Raising a lower bound one Pauli string at a time: one C=S bond of carbon disulfide with its C–S3 bond stretched to 3.20 Å

Carbon disulfide (CS₂, SMILES S=C=S, with its heavy atoms numbered from the left), with its C–S3 bond stretched from 1.55 to 3.20 Å. Bond lengths in Å: S1–C 1.55. We keep 4 electrons in 4 atom-centred combinations of RHF/6-31G orbitals, and freeze the other 34. They are 1 = sp(S1→C), 2 = sp(C→S1), 3 = p(S1), 4 = p(C).

Let a_p and b_p remove an up and a down electron from orbital p, and E_pq = a_p†a_q + b_p†b_q. Then H = Σ h_pq E_pq + ½ Σ (pq|rs) (E_pq E_rs − δ_qr E_ps) is defined by these rounded integrals, with h_pq = h_qp and (pq|rs) = (qp|rs) = (rs|pq). Any others are set to zero. That can drop small repulsion integrals, apart from their mean field, which we add to h. With that and the rounding, this H is only a model of the active space. Energies are in millihartree.
h11 = −1894, h22 = −2043, h33 = −1648, h44 = −1624, h12 = −594, h34 = −119
(11|11) = 602, (11|22) = 462, (11|33) = 475, (11|44) = 353, (22|22) = 821, (22|33) = 340, (22|44) = 616, (33|33) = 493, (33|44) = 286, (44|44) = 625
(12|12) = 19, (13|13) = 49, (14|14) = 4, (23|23) = 2, (24|24) = 68, (34|34) = 4
(11|12) = 41, (11|34) = 4, (22|12) = 40, (22|34) = −2, (33|12) = 13, (33|34) = −2, (44|12) = 14, (44|34) = −8
(12|34) = 5, (13|14) = 8, (13|23) = 3, (13|24) = 17, (14|23) = 2, (14|24) = 6, (23|24) = 4

Number the spin orbitals so that c_p = a_p and c_(p+4) = b_p. The Jordan–Wigner transformation gives each a qubit, with c_j = Z_1⋯Z_(j−1)(X_j + iY_j)/2, so that its occupation is (1 − Z_j)/2. Then H is the average of this sum and its image under the exchange of up and down, j ↔ j + 4:
−4114.75 + 339 Z1 + 259 Z2 + 328 Z3 + 94.5 Z4 − 531 Y1Y2 − 531 X1X2 − 128 Y3Y4 − 128 X3X4 + 221.5 Z1Z2 + 213 Z1Z3 + 174.5 Z1Z4 + 150.5 Z1Z5 + 231 Z1Z6 + 237.5 Z1Z7 + 176.5 Z1Z8 + 169 Z2Z3 + 274 Z2Z4 + 205.25 Z2Z6 + 170 Z2Z7 + 308 Z2Z8 + 141 Z3Z4 + 123.25 Z3Z7 + 143 Z3Z8 + 156.25 Z4Z8 + 2 Z1Y3Y4 + 2 Z1X3X4 − 20.5 Y1Y2Z5 − 20.5 X1X2Z5 − 2 Z1Y7Y8 − 2 Z1X7X8 − 5 Y1Y2Z3 − 4 Y1Y2Z4 − 20 Y1Y2Z6 − 6.5 Y1Y2Z7 − 7 Y1Y2Z8 − 5 X1X2Z3 − 4 X1X2Z4 − 20 X1X2Z6 − 6.5 X1X2Z7 − 7 X1X2Z8 + 3 Z2Y3Y4 + 3 Z2X3X4 + Z2Y7Y8 + Z2X7X8 + Y3Y4Z7 + X3X4Z7 + 4 Y3Y4Z8 + 4 X3X4Z8 + 7.5 Y1X2X3Y4 + 1.5 Y1Y2Y3Y4 − 6 Y1Y2X3X4 + 4.75 Y1Y2Y5Y6 + 9.5 Y1Y2X5X6 + 2.5 Y1Y2Y7Y8 + 2.5 Y1Y2X7X8 − 6 X1X2Y3Y4 + 1.5 X1X2X3X4 + 4.75 X1X2X5X6 + 2.5 X1X2Y7Y8 + 2.5 X1X2X7X8 + 7.5 X1Y2Y3X4 + 0.5 Y2Y3Y6Y7 + Y2Y3X6X7 + 0.5 X2X3X6X7 + Y3Y4Y7Y8 + 2 Y3Y4X7X8 + X3X4X7X8 + 1.5 Y1Z2Y3Y6Y7 + 1.5 Y1Z2Y3X6X7 + 1.5 X1Z2X3Y6Y7 + 1.5 X1Z2X3X6X7 + 2 Y2Z3Y4Y6Y7 + 2 X2Z3X4Y6Y7 + 2 Y2Z3Y4X6X7 + 2 X2Z3X4X6X7 + 12.25 Y1Z2Y3Y5Z6Y7 + 24.5 Y1Z2Y3X5Z6X7 + 8.5 Y1Z2Y3Y6Z7Y8 + 8.5 Y1Z2Y3X6Z7X8 + Y1Z2Z3Y4Y6Y7 + Y1Z2Z3Y4X6X7 + 12.25 X1Z2X3X5Z6X7 + 8.5 X1Z2X3Y6Z7Y8 + 8.5 X1Z2X3X6Z7X8 + X1Z2Z3X4Y6Y7 + X1Z2Z3X4X6X7 + 17 Y2Z3Y4Y6Z7Y8 + 34 Y2Z3Y4X6Z7X8 + 17 X2Z3X4X6Z7X8 + 4 Y1Z2Z3Y4Y5Z6Y7 + 4 X1Z2Z3X4Y5Z6Y7 + 4 Y1Z2Z3Y4X5Z6X7 + 3 Y1Z2Z3Y4Y6Z7Y8 + 3 Y1Z2Z3Y4X6Z7X8 + 4 X1Z2Z3X4X5Z6X7 + 3 X1Z2Z3X4Y6Z7Y8 + 3 X1Z2Z3X4X6Z7X8 + Y1Z2Z3Y4Y5Z6Z7Y8 + 2 Y1Z2Z3Y4X5Z6Z7X8 + X1Z2Z3X4X5Z6Z7X8

E₀ is the lowest energy of this finite-basis H for N↑ = 2 up and N↓ = 2 down electrons. ⟨H⟩ is linear in the moments, the expectation values of Pauli strings. As H is real, we can take the state to be real. Then strings with an odd number of Y's have moment zero, and so do those that change N↑ by an odd number. We also average the state over the exchange, so that images have the same moment. Minimizing ⟨H⟩ over all values of the moments that meet a chosen set of necessary conditions is a semidefinite program, and gives a lower bound (the moment or sum-of-squares hierarchy, or bootstrap).

The conditions that we impose are:
- Box bounds: every moment is within ±1.
- The square O†O has ⟨O†O⟩ ≥ 0 for every real combination O of the operators in a chosen basis, so that their moment matrix ⟨A†B⟩ is positive semidefinite. The basis can hold 1 and any string that is quadratic in the fermions: a single Z, or X or Y on each of two qubits with Z's between them, times i if it has one Y. The matrix has two blocks: mixed, for those that change N↑ by one, and same-spin, for the others. A moment enters the program when it first appears in H or in a condition, so a larger basis can bring new unknowns. So we test a candidate on the known part of its matrix, leaving out the operators whose products with it are new moments.
- Sum rules: ⟨(2N↑ − 4)P⟩ = ⟨(2N↓ − 4)P⟩ = 0 for every operator P that the basis can hold, where 2N↑ = 4 − Z1 − Z2 − Z3 − Z4 and 2N↓ = 4 − Z5 − Z6 − Z7 − Z8.

This H is small enough to diagonalize, so we do that first. To make a trial state, we take the main kets of the exact lowest state, and optimize and round their amplitudes. This trial state, which we don't normalize, gives an upper bound. Its kets give the qubits in order, with Z = 1 on 0 and Z = −1 on 1.
ψ = 50|01100110⟩ + 46|01101010⟩ + 46|10100110⟩ + 42|01011010⟩ + 42|10100101⟩ + 39|10010110⟩ + 39|01101001⟩ + 38|10011010⟩ + 38|10101001⟩ + 34|10101010⟩ + 34|01010110⟩ + 34|01100101⟩ + 18|10011001⟩ + 15|01011001⟩ + 15|10010101⟩ + 11|01010101⟩ + 3|00111100⟩ + 3|11000011⟩
Its energy is U ≈ −5860.575. By the gap we mean U minus the lower bound, and by a gain or loss a rise or fall of the lower bound. We also use E₀ to judge our progress and decide when to stop.

We start with these operators in the basis:
Block same-spin: all but iY1X2, iY1Z2X3, iY1Z2Z3X4, iX1Y2, iX1Z2Y3, iX1Z2Z3Y4, iY2X3, iY2Z3X4, iX2Y3, iX2Z3Y4, iY3X4, iX3Y4, iY5X6, iY5Z6X7, iY5Z6Z7X8, iX5Y6, iX5Z6Y7, iX5Z6Z7Y8, iY6X7, iY6Z7X8, iX6Y7, iX6Z7Y8, iY7X8 and iX7Y8
The bound is then −6108.5.

At each step we look for single operators or small groups that would rule out the current minimizer, and shortlist them, mainly by cheap estimates that use ψ. We try each candidate by solving again, and keep the one that raises the bound most per operator. Those that we show or work through are picked afterwards: the winner, and a sample that favours large gains and violations. Choices are made before rounding, and ties or very near ties are broken arbitrarily. Gains, losses and computed bounds follow from the rounded gaps, so a very small gain or loss shows as zero. Moments, matrix entries, weights and other diagnostics are each rounded from unrounded values, so they can disagree in the last digits, or show as zero when small. Numbers are computed in floating point unless they are called proved. Proved bounds are rounded outwards, and the windows between them come from the printed numbers. By the minimizer we mean the optimal moments, taken near their analytic centre if they aren't unique.

The dual solution is a certificate: it writes ⟨H⟩ as the bound plus nonnegative terms, such as weighted squares. A term's slack is its value in ψ, so the slacks add up to the gap and show where the bound, or ψ, falls short. In a tight certificate, an operator's square can therefore have a large weight only if the operator nearly annihilates ψ. A certificate's split into squares isn't unique, so squares that we quote in different places can come from different splits. If a square averages to −v at the minimizer, forcing it up to zero should raise the bound by about kv²/2, where k is its stiffness. A new operator often gains more than that, since it allows other squares too. One extra solve gives the stiffness of every square: 1/k = gᵀ(∇²Φ)⁻¹g, where g is the gradient of that average with respect to the independent moments, and Φ = −μ Σ log det is the interior-point solver's barrier, summed over the blocks and scalar inequalities, at the central path's point with μ = gap/200.

Step 1. The gap is 247.9. We try 29 candidates, and show 8.
Terms with most slack, taking at most one from each block: the square of Z3 + Z7 + 0.93 Z1 + 0.93 Z5 + … with weight 56 has 144.
The off-diagonal moments that lower the minimizer's energy most, relative to ψ, are ⟨Y2Z3Y4X6Z7X8⟩ = −0.56 (−0.02 in ψ; coefficient 34 in ⟨H⟩, counting every term with this moment), ⟨Y1Z2Y3X5Z6X7⟩ = −0.56 (−0.02 in ψ; coefficient 24.5 in ⟨H⟩) and ⟨Y3Y4⟩ = 0.95 (0.87 in ψ; coefficient −128 in ⟨H⟩).
add | lowest eigenvector of the enlarged matrix | eigenvalue −v | eigenvector's square in ψ | k | kv²/2 | gain
iY1X2 | 0.6 iY1X2 − 0.5 Z1 + 0.5 Z2 − 0.4 Z5 + … | −0.68 | 0.52 | 310 | 72 | 116.6
iX1Y2 | 0.6 iX1Y2 + 0.5 Z1 − 0.5 Z2 + 0.4 Z5 + … | −0.68 | 0.52 | 310 | 72 | 116.6
iX1Z2Z3Y4 | 0.6 iX1Z2Z3Y4 + 0.4 Y2Z3Y4 − 0.4 X1Z2X3 + 0.3 X6Z7X8 + … | −0.50 | 0.74 | 180 | 23 | 19.6
iY2X3 | 0.6 iY2X3 − 0.4 X1Z2X3 + 0.4 Y2Z3Y4 − 0.3 Y5Z6Y7 + … | −0.50 | 0.74 | 200 | 25 | 19.5
iY5X6 | 0.6 iY5X6 − 0.5 Z5 + 0.5 Z6 − 0.4 Z1 + … | −0.68 | 0.52 | 310 | 72 | 116.6
iX6Y7 | 0.6 iX6Y7 + 0.4 Y5Z6Y7 − 0.4 X6Z7X8 + 0.3 X1Z2X3 + … | −0.50 | 0.74 | 200 | 25 | 19.5
iY2Z3Z4X5, Y2Z3Z4Z5Y6, X2Z3Z4Z5X6 | 0.7 Y2Z3Z4Z5Y6 + 0.5 iY2Z3Z4X5 − 0.5 X2Z3Z4Z5X6 | −0.41 | 0.24 | 980 | 82 | 46.2
iY2Z3Z4Z5X6, X2Z3Z4X5, iX2Z3Z4Z5Y6 | 0.7 iX2Z3Z4Z5Y6 − 0.5 X2Z3Z4X5 + 0.5 iY2Z3Z4Z5X6 | −0.41 | 0.24 | 980 | 82 | 46.2
We keep iY1X2. To see why iY1X2 and Z1 go together, note that iY1X2|10100110⟩ = Z1|01100110⟩. These kets have amplitudes 46 and 50 in ψ, so they cancel in iY1X2 − 0.92 Z1. Its square averages to 0.034 in ψ, against 1.0 for iY1X2 alone. The new certificate has iY1X2 in the square of iY1X2 − 0.58 Z1 + 0.42 Z2 − 0.18 Z3 + …, with weight 481, and its cross terms with iY1X2 supply −408 of the coefficient −531 of ⟨Y1Y2⟩ in ⟨H⟩.

Step 2. The gap is 131.3. We try 25 candidates, and show 8.
Terms with most slack: the square of Z7 + Z3 + 0.75 Z1 + 0.62 + … with weight 63 has 67.
Off the diagonal, the energy is lowered most by ⟨Y2Z3Y4X6Z7X8⟩ = −0.56 (−0.02 in ψ; coefficient 34 in ⟨H⟩), ⟨Y1Z2Y3X5Z6X7⟩ = −0.56 (−0.02 in ψ; coefficient 24.5 in ⟨H⟩), ⟨Y3Y4⟩ = 0.95 (0.87 in ψ; coefficient −128 in ⟨H⟩) and ⟨X3X4⟩ = 0.95 (0.87 in ψ; coefficient −128 in ⟨H⟩).
The minimizer has ⟨Y2Y3X6X7⟩ = −0.55 (0.02 in ψ; coefficient 1 in ⟨H⟩), ⟨X2X3X6X7⟩ = −0.44 (0.02 in ψ; coefficient 0.5 in ⟨H⟩), ⟨Y1Y2⟩ = 0.99 and ⟨Z2Z3⟩ = 0.01. For O = X6X7 − 0.8 iY5Z6X7 + 0.5 Y2Y3 + 0.4 X2X3,
⟨O†O⟩ = 2.05 − 1.6⟨Y1Y2⟩ + ⟨Y2Y3X6X7⟩ + 0.8⟨X2X3X6X7⟩ − 0.4⟨Z2Z3⟩ = 2.05 − 1.58 − 0.55 − 0.35 + 0.00 = −0.43, against 0.50 in ψ.
Adding iY5Z6X7 would bring in the new moment ⟨Y1Z2X3Y5X6⟩, and give the enlarged matrix the lowest eigenvalue −0.50, whose eigenvector's square has stiffness 5.0, which suggests a gain of 0.6. It gains 2.7. The new minimizer satisfies this square mainly by moving ⟨Y2Y3X6X7⟩ from −0.55 to 0.00.
Other candidates:
add | eigenvector | −v | in ψ | k | kv²/2 | gain
iY3X4 | 0.6 iY3X4 − 0.4 Z3 + 0.4 Z4 − 0.3 Z7 + … | −0.68 | 0.30 | 1200 | 277 | 76.2
iX3Y4 | 0.6 iX3Y4 + 0.4 Z3 − 0.4 Z4 + 0.3 Z7 + … | −0.68 | 0.30 | 1200 | 277 | 76.2
iY6X7 | 0.6 iY6X7 − 0.4 X5Z6X7 + 0.4 Y6Z7Y8 − 0.3 Y1Z2Y3 + … | −0.50 | 0.74 | 260 | 33 | 18.7
iY7X8 | 0.6 iY7X8 − 0.4 Z7 + 0.4 Z8 − 0.3 Z3 + … | −0.68 | 0.30 | 1200 | 277 | 76.2
iX7Y8 | 0.6 iX7Y8 + 0.4 Z7 − 0.4 Z8 + 0.3 Z3 + … | −0.68 | 0.30 | 1200 | 277 | 76.2
iY4Z5Z6X7, Y4Z5Z6Z7Y8, iX4Z5Z6Y7 | 0.7 iY4Z5Z6X7 + 0.5 Y4Z5Z6Z7Y8 − 0.5 iX4Z5Z6Y7 | −0.25 | 0.24 | 540 | 17 | 12.4
Y4Z5Z6Y7, iY4Z5Z6Z7X8, X4Z5Z6X7 | 0.7 Y4Z5Z6Y7 + 0.5 iY4Z5Z6Z7X8 + 0.5 X4Z5Z6X7 | −0.25 | 0.24 | 540 | 17 | 12.4
We keep iY3X4. Note that iY3X4|01011010⟩ = Z3|01101010⟩. These kets have amplitudes 42 and 46 in ψ, so they cancel in iY3X4 − 0.91 Z3. Its square averages to 0.24 in ψ, against 1.0 for iY3X4 alone. The new certificate has iY3X4 in the square of Z3 − 0.89 iY3X4 + 0.54 Z1 + 0.47 Z7 + …, with weight 123.

Step 3. The gap is 55.1. We try 24 candidates, and show 9.
(a) The minimizer has ⟨Y2Y3X6X7⟩ = −0.51 (0.02 in ψ; coefficient 1 in ⟨H⟩) and ⟨X1X2⟩ = 0.98. For O = Y6Y7 + 0.9 iX5Z6Y7 + 0.5 X2X3,
⟨O†O⟩ = 2.06 − 1.8⟨X1X2⟩ + ⟨Y2Y3X6X7⟩ = 2.06 − 1.76 − 0.51 = −0.21, against 0.31 in ψ.
Adding iX5Z6Y7 would bring in the new moments ⟨X1Z2Y3Y5X6⟩ and ⟨X1Z2Y3Y7X8⟩, and give eigenvalue −0.47 and stiffness 3.0, so we expect 0.3. It gains 2.9.
(b) The minimizer has ⟨Y2Z3Y4X6Z7X8⟩ = −0.60 (−0.02 in ψ; coefficient 34 in ⟨H⟩), ⟨X2Z3X4X6Z7X8⟩ = −0.49 (−0.02 in ψ; coefficient 17 in ⟨H⟩), ⟨Y1Y2⟩ = 0.98 and ⟨Z2Z4⟩ = −0.09. For O = X2Z3X4 − 0.8 iY1Z2Z3X4 + 0.5 Y6Z7Y8 + 0.4 X6Z7X8,
⟨O†O⟩ = 2.05 − 1.6⟨Y1Y2⟩ + ⟨Y2Z3Y4X6Z7X8⟩ + 0.8⟨X2Z3X4X6Z7X8⟩ − 0.4⟨Z2Z4⟩ = 2.05 − 1.57 − 0.60 − 0.39 + 0.04 = −0.47, against 0.45 in ψ.
Adding iY1Z2Z3X4 would give eigenvalue −0.47 and stiffness 140, so we expect 15. It gains 15.2.
Gains from other candidates: iY1Z2X3 → 2.9; iX2Y3 → 14.1; iY5Z6X7 → 2.9; iY5Z6Z7X8 → 15.2; iY5Z6Z7X8, iY6X7 and iX6Y7 → 37.1; iX6Y7 → 14.1; iY2Z3Z4Z5Z6Z7X8, X4X5 and iX4Z5Y6 → 0.0.
We keep iY1Z2Z3X4. Note that iY1Z2Z3X4|10100110⟩ = X2Z3X4|01100110⟩. These kets have amplitudes 46 and 50 in ψ, so they cancel in iY1Z2Z3X4 − 0.92 X2Z3X4. Its square averages to 0.034 in ψ, against 1.0 for iY1Z2Z3X4 alone. The new certificate has iY1Z2Z3X4 in the square of iY1Z2Z3X4 − 0.94 X2Z3X4 − 0.24 Y6Z7Y8 − 0.19 Y2Z3Y4 + …, with weight 50, and its cross terms with iY1Z2Z3X4 supply −95 of the coefficient −531 of ⟨Y1Y2⟩ in ⟨H⟩.

Step 4. The gap is 39.9. We try 22 candidates, and show 6.
Off the diagonal, the energy is lowered most by ⟨Y2Z3Y4Y6Z7Y8⟩ = −1.00 (−0.02 in ψ; coefficient 17 in ⟨H⟩), ⟨X1Z2X3X5Z6X7⟩ = −0.83 (−0.02 in ψ; coefficient 12.25 in ⟨H⟩) and ⟨Y1Z2Y3X5Z6X7⟩ = −0.26 (−0.02 in ψ; coefficient 24.5 in ⟨H⟩).
The minimizer has ⟨Y2Z3Y4Y6Z7Y8⟩ = −1.00 (−0.02 in ψ; coefficient 17 in ⟨H⟩), ⟨X1Z2X3Y6Z7Y8⟩ = 0.82 (0.02 in ψ; coefficient 8.5 in ⟨H⟩), ⟨X1X2⟩ = 0.98, ⟨Y3Y4⟩ = 0.82 and ⟨X1X2Y3Y4⟩ = 0.83. For O = iY2X3 + Y6Z7Y8 − 0.8 X1Z2X3 + 0.8 Y2Z3Y4,
⟨O†O⟩ = 3.28 − 1.6⟨X1X2⟩ − 1.6⟨Y3Y4⟩ − 1.6⟨X1Z2X3Y6Z7Y8⟩ + 1.6⟨Y2Z3Y4Y6Z7Y8⟩ + 1.28⟨X1X2Y3Y4⟩ = 3.28 − 1.57 − 1.31 − 1.31 − 1.60 + 1.06 = −1.45, against 1.3 in ψ.
Adding iY2X3 would give eigenvalue −0.58 and stiffness 96, so we expect 16. It gains 18.1.
Other candidates:
add | eigenvector | −v | in ψ | k | kv²/2 | gain
iX1Z2Z3Y4 | 0.6 iX1Z2Z3Y4 + 0.5 Y2Z3Y4 − 0.4 X1Z2X3 + 0.4 Y6Z7Y8 + … | −0.61 | 0.60 | 58 | 11 | 16.9
iY2Z3X4 | 0.6 iY2Z3X4 − 0.5 X1Z2Z3X4 + 0.3 Y2Y3 − 0.2 X5Z6Z7X8 + … | −0.49 | 0.70 | 2.7 | 0.3 | 3.6
iX3Y4 | 0.6 iX3Y4 − 0.6 iY1X2 + 0.3 iY3X4 + 0.3 Z1 + … | −0.044 | 0.0039 | 69 | 0.1 | 0.0
iX5Z6Z7Y8 | 0.6 iX5Z6Z7Y8 + 0.5 Y6Z7Y8 − 0.4 X5Z6X7 + 0.4 Y2Z3Y4 + … | −0.61 | 0.61 | 57 | 11 | 13.8
Y2Z3Z4Z5Z6Z7Y8, iX4Y5, X4Z5X6 | 0.7 X4Z5X6 − 0.5 Y2Z3Z4Z5Z6Z7Y8 − 0.5 iX4Y5 | −0.40 | 0.29 | 460 | 37 | 10.6
We keep iY2X3. Note that iY2X3|10100110⟩ = X1Z2X3|01100110⟩. These kets have amplitudes 46 and 50 in ψ, so they cancel in iY2X3 − 0.92 X1Z2X3. Its square averages to 0.034 in ψ, against 1.0 for iY2X3 alone. The new certificate has iY2X3 in the square of iY2X3 − 0.8 X1Z2X3 − 0.68 iY1Z2Z3X4 + 0.37 X2Z3X4 + …, with weight 70, and its cross terms with iY2X3 supply −111 of the coefficient −531 of ⟨X1X2⟩ in ⟨H⟩.

Step 5. The gap is 21.76. We try 19 candidates, and show 7.
Off the diagonal, the energy is lowered most by ⟨Y2Z3Y4Y6Z7Y8⟩ = −0.41 (−0.02 in ψ; coefficient 17 in ⟨H⟩), ⟨Y1Z2Y3Y5Z6Y7⟩ = −0.41 (−0.02 in ψ; coefficient 12.25 in ⟨H⟩) and ⟨Y2Z3Y4X6Z7X8⟩ = −0.07 (−0.02 in ψ; coefficient 34 in ⟨H⟩).
The minimizer has ⟨Y1X2X3Y4⟩ = −0.123 (−0.09 in ψ; coefficient 7.5 in ⟨H⟩), ⟨Y1Y2⟩ = 0.981, ⟨Z3Z4⟩ = −1 and ⟨Y1X2Y3X4⟩ = 0.086. For O = iX3Y4 + 0.9 iY3X4 + 0.7 iY1X2 + 0.7 Z2,
⟨O†O⟩ = 2.79 + 1.8⟨Z3Z4⟩ + 1.4⟨Y1X2X3Y4⟩ + 1.26⟨Y1X2Y3X4⟩ − 0.98⟨Y1Y2⟩ = 2.790 − 1.800 − 0.172 + 0.108 − 0.961 = −0.035, against 0.016 in ψ.
Adding iX3Y4 would give eigenvalue −0.026 and stiffness 42, so we expect 0.01. It gains 0.00.
Other candidates:
add | eigenvector | −v | in ψ | k | kv²/2 | gain
iX1Z2Z3Y4 | 0.6 iX1Z2Z3Y4 + 0.5 Y2Z3Y4 + 0.3 Y6Z7Y8 + 0.3 X1Z2Z3X4 + … | −0.25 | 0.60 | 18 | 0.56 | 4.79
iY2Z3X4 | 0.6 iY2Z3X4 − 0.5 X1Z2Z3X4 + 0.3 Y2Y3 − 0.3 X5Z6Z7X8 + … | −0.50 | 0.61 | 4.6 | 0.58 | 4.07
iX2Y3 | 0.6 iX2Y3 + 0.5 Y1Z2Y3 + 0.3 Y5Z6Y7 − 0.3 X2X3 + … | −0.25 | 0.60 | 23 | 0.72 | 3.77
iX2Z3Y4 | 0.6 iX2Z3Y4 + 0.5 Y1Z2Z3Y4 − 0.4 X2X3 − 0.3 X6X7 + … | −0.45 | 0.65 | 5.0 | 0.51 | 2.95
iY6Z7X8 | 0.6 iY6Z7X8 − 0.5 X5Z6Z7X8 + 0.3 Y6Y7 − 0.3 X1Z2Z3X4 + … | −0.50 | 0.61 | 4.5 | 0.56 | 3.72
X1Z2Z3Z4Z5Z6Z7X8, Y4Y5, iY4Z5X6 | 0.7 Y4Y5 + 0.6 iY4Z5X6 − 0.4 X1Z2Z3Z4Z5Z6Z7X8 | −0.21 | 0.21 | 8.4 | 0.19 | 0.19
We keep iX1Z2Z3Y4. Note that iX1Z2Z3Y4|10100110⟩ = −Y2Z3Y4|01100110⟩. These kets have amplitudes 46 and 50 in ψ, so they cancel in iX1Z2Z3Y4 + 0.92 Y2Z3Y4. Its square averages to 0.034 in ψ, against 1.0 for iX1Z2Z3Y4 alone. The new certificate has iX1Z2Z3Y4 in the square of X2Z3X4 + 0.94 Y2Z3Y4 − 0.93 iY1Z2Z3X4 + 0.74 iX1Z2Z3Y4 + …, with weight 53.

Step 6. The gap is 16.97. We try 20 candidates, and show 11.
Terms with most slack: the square of Z3 − 0.81 iY3X4 + 0.67 Z1 + 0.74 + … with weight 93 has 5.6.
(a) The minimizer has ⟨X2X3X6X7⟩ = −0.99 (0.02 in ψ; coefficient 0.5 in ⟨H⟩) and ⟨Y1Y2⟩ = 0.98. For O = X2X3 − 0.7 iY1Z2X3 + 0.7 X6X7,
⟨O†O⟩ = 1.98 − 1.4⟨Y1Y2⟩ + 1.4⟨X2X3X6X7⟩ = 1.98 − 1.37 − 1.39 = −0.78, against 0.64 in ψ.
Adding iY1Z2X3 would give eigenvalue −0.61 and stiffness 3.3, so we expect 0.61. It gains 3.12.
(b) The minimizer has ⟨Y1Z2Z3Y4X6X7⟩ = 0.81 (−0.01 in ψ; coefficient 1 in ⟨H⟩). For O = Y1Z2Z3Z4Z5Y6 + 0.8 iX2Z3Z4Z5Y6 + 0.6 X4Z5Z6X7,
⟨O†O⟩ = 2 − 1.6⟨Y1Y2⟩ − 1.2⟨Y1Z2Z3Y4X6X7⟩ = 2.00 − 1.57 − 0.97 = −0.54, against 0.44 in ψ.
Adding Y1Z2Z3Z4Z5Y6, iX2Z3Z4Z5Y6 and X4Z5Z6X7 would give eigenvalue −0.27 and stiffness 10, so we expect 0.36. They gain 0.26.
Gains from other candidates: iX2Y3 → 2.55; iX2Z3Y4 → 2.85; iY5Z6X7 → 2.68; iX6Y7 → 2.08; iX6Z7Y8 → 2.28; iY1Z2Z3Z4X5, X2Z3Z4X5 and Y3Z4Z5Z6Z7Y8 → 0.26; iY1Z2Z3Z4Z5Z6X7, X2Z3Z4Z5Z6X7 and iX4Z5Y6 → 0.26; X2Z3Z4X5, iX2Z3Z4Z5Y6 and iY3Z4Z5Z6X7 → 0.26; X2Z3Z4X5, iX2Z3Z4Z5Y6 and Y3Z4Z5Z6Z7Y8 → 0.26.
We keep iY1Z2X3.

Step 7. The gap is 13.85. We try 17 candidates, and show 7.
(a) The minimizer has ⟨X1Z2Z3X4X5Z6Z7X8⟩ = −0.69 (0.02 in ψ; coefficient 1 in ⟨H⟩) and ⟨X1X2⟩ = 0.98. For O = iX1Z2Z3Z4Y5 − 0.8 X1Z2Z3Z4Z5X6 + 0.6 iY4Z5Z6Z7X8,
⟨O†O⟩ = 2 − 1.6⟨X1X2⟩ + 1.2⟨X1Z2Z3X4X5Z6Z7X8⟩ = 2.00 − 1.57 − 0.83 = −0.40, against 0.45 in ψ.
Adding iX1Z2Z3Z4Y5, X1Z2Z3Z4Z5X6 and iY4Z5Z6Z7X8 would give eigenvalue −0.20 and stiffness 6.4, so we expect 0.13. They gain 0.10.
(b) For O = X1Z2Z3X4 − 0.8 iY2Z3X4 + 0.6 X5Z6Z7X8,
⟨O†O⟩ = 2 − 1.6⟨X1X2⟩ + 1.2⟨X1Z2Z3X4X5Z6Z7X8⟩ = 2.00 − 1.57 − 0.83 = −0.40, against 0.45 in ψ.
Adding iY2Z3X4 would give eigenvalue −0.30 and stiffness 2.4, so we expect 0.11. It gains 0.61.
Gains from other candidates: iX1Z2Y3 → 0.45; iX2Y3 → 0.57; iX2Z3Y4 → 0.22; iY6Z7X8 → 0.40; iX6Y7 → 0.41.
We keep iY2Z3X4.

Step 8. The gap is 13.24. We try 15 candidates, and show 7.
(a) The minimizer has ⟨Y1Z2Y3Y5Z6Y7⟩ = −0.28 (−0.02 in ψ; coefficient 12.25 in ⟨H⟩), ⟨Y1Y2⟩ = 0.981, ⟨Y1Y2X3X4⟩ = 0.83 and ⟨Y1Z2Y3X6Z7X8⟩ = 0.10. For O = Y1Z2Y3 + 0.9 iX2Y3 + 0.5 Y5Z6Y7 + 0.3 X6Z7X8,
⟨O†O⟩ = 2.15 − 1.8⟨Y1Y2⟩ + ⟨Y1Z2Y3Y5Z6Y7⟩ + 0.6⟨Y1Z2Y3X6Z7X8⟩ − 0.3⟨Y1Y2X3X4⟩ = 2.150 − 1.766 − 0.280 + 0.060 − 0.249 = −0.085, against 0.11 in ψ.
Adding iX2Y3 would bring in the new moment ⟨X1Y2X3Y4⟩, and give eigenvalue −0.058 and stiffness 210, so we expect 0.35. It gains 0.70.
(b) The minimizer has ⟨Y1Z2Y3Y5Z6Y7⟩ = −0.280 (−0.02 in ψ; coefficient 12.25 in ⟨H⟩). For O = iY1Z2Z3Z4X5 + Y1Z2Z3Z4Z5Y6 + 0.3 iX3Z4Z5Z6Y7,
⟨O†O⟩ = 2.09 − 2⟨Y1Y2⟩ + 0.6⟨Y1Z2Y3Y5Z6Y7⟩ = 2.090 − 1.962 − 0.168 = −0.040, against 0.11 in ψ.
Adding iY1Z2Z3Z4X5, Y1Z2Z3Z4Z5Y6 and iX3Z4Z5Z6Y7 would give eigenvalue −0.020 and stiffness 430, so we expect 0.09. They gain 0.02.
Gains from other candidates: iX1Z2Y3 → 0.11; iX2Z3Y4 → 0.26; iY5X6 and iX7Y8 → 0.18; iX5Z6Y7 → 0.04; iX6Y7 → 0.50.
We keep iX2Y3. The new certificate has iX2Y3 in the square of Y1Z2Y3 + 0.99 X1Z2X3 − 0.84 iY2X3 + 0.75 iX2Y3 + …, with weight 16.

Step 9. The gap is 12.54. We try 14 candidates, and show 8.
Terms with most slack: the square of Z3 − 0.81 iY3X4 + 0.65 Z1 + 0.73 + … with weight 95 has 5.2.
Off the diagonal, the energy is lowered most by ⟨Y2Z3Y4Y6Z7Y8⟩ = −0.17 (−0.02 in ψ; coefficient 17 in ⟨H⟩), ⟨X2Z3X4X6Z7X8⟩ = −0.13 (−0.02 in ψ; coefficient 17 in ⟨H⟩), ⟨Y1Z2Y3Y5Z6Y7⟩ = −0.17 (−0.02 in ψ; coefficient 12.25 in ⟨H⟩) and ⟨X1Z2X3X5Z6X7⟩ = −0.13 (−0.02 in ψ; coefficient 12.25 in ⟨H⟩).
add | eigenvector | −v | in ψ | k | kv²/2 | gain
iX1Z2Y3 | 0.6 Y2Y3 + 0.5 iX1Z2Y3 + 0.4 Y6Y7 + 0.3 X5Z6Z7X8 + … | −0.053 | 0.054 | 26 | 0.04 | 0.10
iX2Z3Y4 | 0.6 Y1Z2Z3Y4 + 0.5 iX2Z3Y4 + 0.4 Y5Z6Z7Y8 + 0.3 X6X7 + … | −0.053 | 0.055 | 71 | 0.10 | 0.26
iX3Y4 | 0.6 iX3Y4 − 0.6 iY1X2 + 0.3 Z1 − 0.3 Z2 + … | −0.030 | 0.0039 | 520 | 0.23 | 0.45
iY5X6, iX5Y6, iX7Y8 | 0.5 iX7Y8 − 0.4 iY5X6 + 0.4 Z5 − 0.4 Z6 + … | −0.029 | 0.0072 | 610 | 0.26 | 0.54
iY5X6, iY7X8, iX7Y8 | 0.6 iX7Y8 − 0.6 iY5X6 + 0.3 Z5 − 0.3 Z6 + … | −0.030 | 0.0039 | 520 | 0.23 | 0.45
iX5Y6, iY7X8 | 0.6 iX5Y6 + 0.6 iY7X8 + 0.3 Z5 − 0.3 Z6 + … | −0.0021 | 0.011 | 13000 | 0.03 | 0.04
iX6Z7Y8 | 0.7 Y5Z6Z7Y8 + 0.5 iX6Z7Y8 + 0.4 Y1Z2Z3Y4 + 0.3 X2X3 + … | −0.051 | 0.055 | 80 | 0.10 | 0.11
iY1Z2Z3Z4X5, Y1Z2Z3Z4Z5Y6, iX4Z5Z6Z7Y8 | 0.7 iY1Z2Z3Z4X5 + 0.7 Y1Z2Z3Z4Z5Y6 + 0.2 iX4Z5Z6Z7Y8 | −0.015 | 0.056 | 130 | 0.01 | 0.00
We keep iX3Y4. The new certificate has iX3Y4 in the square of Z3 + 0.77 iX3Y4 + 0.64 Z1 + 0.49 Z7 + …, with weight 74, and its cross terms with iX3Y4 supply −114 of the coefficient −128 of ⟨Y3Y4⟩ in ⟨H⟩.

Step 10. The gap is 12.09. We try 13 candidates, and show 8.
add | eigenvector | −v | in ψ | k | kv²/2 | gain
iX1Z2Y3 | 0.7 Y2Y3 + 0.5 iX1Z2Y3 + 0.4 Y6Y7 + 0.3 X5Z6Z7X8 + … | −0.055 | 0.058 | 31 | 0.05 | 0.15
iX2Z3Y4 | 0.7 Y1Z2Z3Y4 + 0.5 iX2Z3Y4 + 0.4 Y5Z6Z7Y8 + 0.3 X6X7 + … | −0.055 | 0.058 | 110 | 0.17 | 0.35
iY5X6, iX5Y6, iY7X8 | 0.6 iX5Y6 − 0.5 iY7X8 + 0.3 Z7 − 0.3 Z8 + … | −0.0020 | 0.0075 | 9900 | 0.02 | 0.03
iX5Y6, iY7X8 | 0.5 iX5Y6 − 0.5 iY7X8 + 0.3 Z5 − 0.3 Z6 + … | −0.0018 | 0.0078 | 13000 | 0.02 | 0.03
iX6Z7Y8 | 0.7 Y5Z6Z7Y8 + 0.5 iX6Z7Y8 + 0.4 Y1Z2Z3Y4 + 0.3 X2X3 + … | −0.051 | 0.056 | 120 | 0.16 | 0.17
iY1Z2Z3Z4X5, Y1Z2Z3Z4Z5Y6, iX4Z5Z6Z7Y8 | 0.7 iY1Z2Z3Z4X5 + 0.7 Y1Z2Z3Z4Z5Y6 + 0.2 iX4Z5Z6Z7Y8 | −0.016 | 0.057 | 150 | 0.02 | 0.00
iY1Z2Z3Z4X5, X2Z3Z4X5, iX4Z5Z6Z7Y8 | 0.7 iY1Z2Z3Z4X5 − 0.7 X2Z3Z4X5 + 0.2 iX4Z5Z6Z7Y8 | −0.016 | 0.057 | 150 | 0.02 | 0.00
Y1Z2Z3Z4Z5Z6Z7Y8, iX2Z3Z4Z5Z6Z7Y8, X4X5 | 0.7 Y1Z2Z3Z4Z5Z6Z7Y8 + 0.7 iX2Z3Z4Z5Z6Z7Y8 − 0.2 X4X5 | −0.016 | 0.057 | 150 | 0.02 | 0.00
We keep iX2Z3Y4.

At steps 7 and 10 we also tried adding many operators at once and pruning them, but got no better small group. With 10 operators added, the bound is −5872.32 and the gap is 11.74. We stop here, after trying two more steps and undoing them, because they gain little per operator. The first one's best candidate, iX1Z2Y3, would gain only 0.14. Adding many operators at once and pruning them gives no better small group.

Gains from completing one block: same-spin → 0.24; mixed → 8.09.
Putting every allowed operator into the basis would leave a gap of 1.713.

To see which of the first 9 choices still matter, we take each out of the final basis in turn:
operators | gain when added | loss if removed now
iY1X2 | 116.6 | 102.5
iY3X4 | 76.2 | 1.52
iY1Z2Z3X4 | 15.2 | 3.27
iY2X3 | 18.1 | 3.04
iX1Z2Z3Y4 | 4.79 | 1.39
iY1Z2X3 | 3.12 | 0.05
iY2Z3X4 | 0.61 | 0.64
iX2Y3 | 0.70 | 0.97
iX3Y4 | 0.45 | 0.54

A cheaper search takes the candidate with the highest score per operator at each step, without trying the others. Let −v be the lowest eigenvalue that the candidate's block would have at the minimizer, and s the average in ψ of that eigenvector's square. From the same start, each score picks up to 10 operators, and stops sooner if it finds no candidate that fits. These are its picks, and the gap after each:
By the violation v: iY1X2 → 131.3; iY3X4 → 55.1; iY1Z2X3 → 52.2; iX1Z2Y3 → 49.9; iY1Z2Z3X4 → 34.7; iX1Z2Z3Y4 → 17.95; iY2X3 → 13.40; iY2Z3X4 → 13.13; iX2Y3 → 12.44; iX2Z3Y4 → 12.14.
By the relative violation v/(v + s): iY3X4 → 160.1; iY1X2 → 55.1; iX3Y4 → 55.1; iX1Y2 → 55.1; iY1Z2X3 → 52.0; iX5Z6Y7 → 49.9; iY1Z2Z3X4 → 33.9; iX1Z2Z3Y4 → 17.82; iX2Y3 → 13.39; iY2X3 → 12.15.
By their product v²/(v + s): iY3X4 → 160.1; iY1X2 → 55.1; iY1Z2X3 → 52.2; iX1Z2Y3 → 49.9; iY1Z2Z3X4 → 34.7; iX1Z2Z3Y4 → 17.95; iY2X3 → 13.40; iY2Z3X4 → 13.13; iX2Y3 → 12.44; iX3Y4 → 11.94.
The search above left 11.74 after 10 operators.

The sum-of-squares certificate for the conditions that we chose, rounded to rational numbers and verified in exact arithmetic, proves E₀ ≥ −5872.32. These are some of its main squares:
weight | operator | slack
312 | iY1X2 − 0.63 Z1 + 0.4 Z2 − 0.28 Z3 + … | 1.6
103 | Z3 + 0.55 Z1 − 0.49 iY3X4 + 0.48 Z7 + … | 4.0
64 | X2Z3X4 − 0.86 iY1Z2Z3X4 + 0.86 Y2Z3Y4 + 0.58 iX1Z2Z3Y4 + … | 1.7
46 | X1Z2X3 − 0.9 iY2X3 + 0.86 Y1Z2Y3 + 0.55 iX2Y3 + … | 1.4
15 | Z6 + 0.99 Z2 + 0.97 Z5 + 1.2 + … | 0.5
3.5 | X1Z2Z3X4 − 0.97 iY2Z3X4 + 0.71 iX2Z3Y4 + 0.54 Y1Z2Z3Y4 + … | 0.3

With the trial state, we have proved −5872.32 ≤ E₀ ≤ −5860.57, a window of 11.75. Our earlier diagonalization gave E₀ ≈ −5861.26, so the lower bound is off by 11.06 and the upper by 0.69.